Relaxation rate of a facilitated spin chain

In equilibrium the sites of an infinite chain independently hold 0 or 1, with probabilities 1/5 and 4/5. Site i is redrawn at rate 1 if at least one of the sets {i + 2}, {i − 1, i + 1}, {i − 1, i + 3} and {i + 1, i + 3} holds only 1's, and is frozen otherwise. Bound the generator's gap Δ.

All bounds are rounded outwards (lower ones down, upper ones up). The percentage width comes from the printed bounds, as does the percentage after “at least”, which is rounded down.

Minus the generator is H = Σhᵢ, where hᵢ = g(1 − average over site i), and the rate g depends on the context, which is written with a dot for that site. A site with 111 on its right is always mobile, so that string can spread to free any site, and only constants are invariant.

On 2 free sites (in parentheses) between fixed ones, the nonzero blocks of H are
0(00,01,10,11)010 (and 3 more with this spectrum): [[4,−4,0,0], [−1,5,0,−4], [0,0,4,−4], [0,−1,−1,2]]/5, characteristic polynomial x(x − 1)(5x² − 10x + 4), eigenvalues 0, (5 − √5)/5, 1, (5 + √5)/5
0(00,01,10,11)101 (and 7 more with this spectrum): [[8,−4,−4,0], [−1,5,0,−4], [−1,0,5,−4], [0,−1,−1,2]]/5, eigenvalues 0, 1 (×2), 2
0(10,11)001 (and 1 more with this spectrum): [[4,−4], [−1,1]]/5, eigenvalues 0, 1
1(01,10,11)001: [[4,0,−4], [0,4,−4], [−1,−1,2]]/5, eigenvalues 0, 4/5, 6/5

On 3 free sites, the slowest blocks of H are
0(000,001,010,011,100,101,110,111)010 (and 2 more with this spectrum): [[4,−4,0,0,0,0,0,0], [−1,9,0,−4,0,−4,0,0], [0,0,4,−4,0,0,0,0], [0,−1,−1,6,0,0,0,−4], [0,0,0,0,8,−4,−4,0], [0,−1,0,0,−1,6,0,−4], [0,0,0,0,−1,0,5,−4], [0,0,0,−1,0,−1,−1,3]]/5, characteristic polynomial x(x − 1)(5x² − 10x + 4)(125x⁴ − 750x³ + 1575x² − 1350x + 396), eigenvalues 0, (5 − √5)/5, 0.652, 1, 1.07, …
0(001,010,011,101,110,111)001: [[4,0,0,−4,0,0], [0,4,−4,0,0,0], [0,−1,5,0,0,−4], [−1,0,0,5,0,−4], [0,0,0,0,4,−4], [0,0,−1,−1,−1,3]]/5, characteristic polynomial x(5x − 3)(x − 1)(5x − 8)(25x² − 45x + 16), eigenvalues 0, (9 − √17)/10, 3/5, 1, (9 + √17)/10, …
1(001,010,011,101,110,111)001: [[4,0,0,−4,0,0], [0,8,−4,0,−4,0], [0,−1,5,0,0,−4], [−1,0,0,5,0,−4], [0,−1,0,0,5,−4], [0,0,−1,−1,−1,3]]/5, characteristic polynomial x(x − 1)²(125x³ − 500x² + 595x − 192), eigenvalues 0, 0.521, 1 (×2), 1.46, 2.02

A short certificate, checked exactly, is M = 0.28{h₁,h₂} + 0.43{h₂,h₃} + 0.29{h₃,h₄} + 0.65{h₁,h₃} + 0.35{h₂,h₄} + {h₁,h₄} + ΣᵢΣ_P aᵢ(P) Pᵢ ≥ 0, where h = ΣP, with one projector P for each context:
context | a₁, a₂, a₃, a₄ | 1 − Σa
0·010 | 0.1, 0.1, 0.15, 0.16 | 0.49
0·011 | 0.4, −0.1, 0.02, 0.19 | 0.49
0·101 | 0.35, 0.3, 0.05, −0.19 | 0.49
0·110 | 0.3, 0.15, 0.1, −0.04 | 0.49
0·111 | 0.5, 0.09, 0, −0.08 | 0.49
1·001 | 1.1, −0.6, −0.2, 0.21 | 0.49
1·010 | 0.11, 0.25, 0.15, 0 | 0.49
1·011 | 0.6, −0.2, 0.1, 0.01 | 0.49
1·100 | 0.01, 0.15, 0.23, 0.12 | 0.49
1·101 | −0.45, 0.5, 0.35, 0.11 | 0.49
1·110 | 0.1, 0.2, 0.15, 0.06 | 0.49
1·111 | 0.3, 0.15, 0, 0.06 | 0.49
The anticommutators have total weight 1 at each distance up to 3, as in H², and farther terms commute and have products ≥ 0. So the translates of M add up to at most H² − 0.49H, and Δ ≥ 0.49.

Upper bounds. A test function Σₓe^(ikx)uₓ gives Δ ≤ f/S, its Dirichlet form over its variance, per site. Below, [w] is 1 where the string w occurs and 0 elsewhere. For u = [0] at k = 0, f sums probability × rate × |change|² over one direction of each move that contributes: (1→0)01 16/125 × 1/5 × 1; (1→0)11 64/125 × 1/5 × 1; 0(1→0)101 64/3125 × 1/5 × 1; 1(1→0)001 64/3125 × 1/5 × 1; 1(1→0)10 64/625 × 1/5 × 1. S is the Fourier sum of the covariances at all distances, and both come from unrounded values. The best few distinct bounds from each length of string, with k the best multiple of π/2 or π/3 for each u:
u | mean | covariance at distance 0, 1, … | k | S | f | Δ ≤
[0] | 1/5 | 4/25 | 0 | 4/25 | 2448/15625 | 612/625
[01] | 4/25 | 84/625, −16/625 | π | 116/625 | 3216/15625 | 804/725
[11] | 16/25 | 144/625, 64/625 | 0 | 272/625 | 7168/15625 | 448/425
[101] | 16/125 | 0.112, −256/15625, 64/15625 | π | 2384/15625 | 12496/78125 | 781/745
[111] | 64/125 | 0.250, 0.147, 0.0655 | 0 | 2112/3125 | 59776/78125 | 934/825
[0000] | 1/625 | 0.00160, 0.000317, 24/390625, 4/390625 | 0 | 928/390625 | 1024/390625 | 32/29
[00000] | 1/3125 | 0.000320, 0.0000639, 0.0000127, 2.46×10⁻⁶, … | 0 | 0.000479 | 0.000524 | 1.10
[000000] | 1/15625 | 0.0000640, 0.0000128, 2.56×10⁻⁶, 5.08×10⁻⁷, … | 0 | 23424/244140625 | 1024/9765625 | 200/183
Optimizing u on 2, 3, 7, 9 sites (2, 4, 64, 256 parameters, 0.5 s) gives Δ ≤ 0.977, 0.967, 0.817, 0.790 at k = 0.

Lower bounds. Let εₘ be the least nonzero level of m consecutive terms with the worst fixed boundary. Terms more than 3 apart commute, so their products are ≥ 0, and ‖h‖ ≤ 1. Squaring the block and adding its translates, as Knabe did, then gives Δ ≥ (mεₘ − 3²)/(m − 3), which no length below makes positive. More flexibly, a semidefinite program makes Σᵢⱼhᵢhⱼ/(m − |i − j|) − γΣhᵢ/m + Y⊗1 − 1⊗Y ≥ 0 on the block, where Y acts on the excited states of m − 1 terms, within each class of strings that they connect. Over all translates Y cancels and only distant products are missing, so H² ≥ γH and Δ ≥ γ.
m | largest matrix | εₘ ≥ | that boundary | unknowns in Y | γ | seconds
4 | 16 | 0.5197 | 0…001 | 379 | 0.552 | 0.2
5 | 32 | 0.5197 | 0…001 | 1642 | 0.552 | 2
6 | 64 | 0.5197 | 0…001 | 6826 | 0.552 | 52
7 | 128 | 0.5197 | 0…001 | – | not run | 0.2
8 | 256 | 0.5197 | 0…001 | – | not run | 0.7

What mattered at m = 5. Each version of that inequality is limited by a worst block state (uncertified), whose products at distance 0, 1, … add up to about the best γ, in units of its energy. With Y = 0 it has 11, 8, 14, 8, 59% of its energy on successive terms (averaged over degenerate states), whereas Y forces equal shares.
version | % of its energy in the leading contexts | products by distance | γ
Y = 0 | 0·010: 36, 0·011: 31, 0·101: 12, 1·010: 6, the rest: 15 | 1.000, −0.001, −0.328, −0.349, 0.004 | 0.326
no products beyond distance 3 | 1·100: 50, 1·010: 32, 0·010: 8, 1·110: 8, the rest: 2 | 1.000, −0.447, ≈0, ≈0 | 0.552
full | 1·100: 50, 1·010: 32, 0·010: 8, 1·110: 8, the rest: 2 | 1.000, −0.447, ≈0, ≈0, ≈0 | 0.552

So 0.552 ≤ Δ ≤ 0.790, a width of 30% of the upper bound. The level ε₈ ≤ 0.5198, with ≈0, ≈0, ≈0, ≈0, <1, 43, 50, 7% of its energy on successive terms (averaged over its degenerate states), lies at least 5.8% below Δ: the ends put it inside the bulk gap.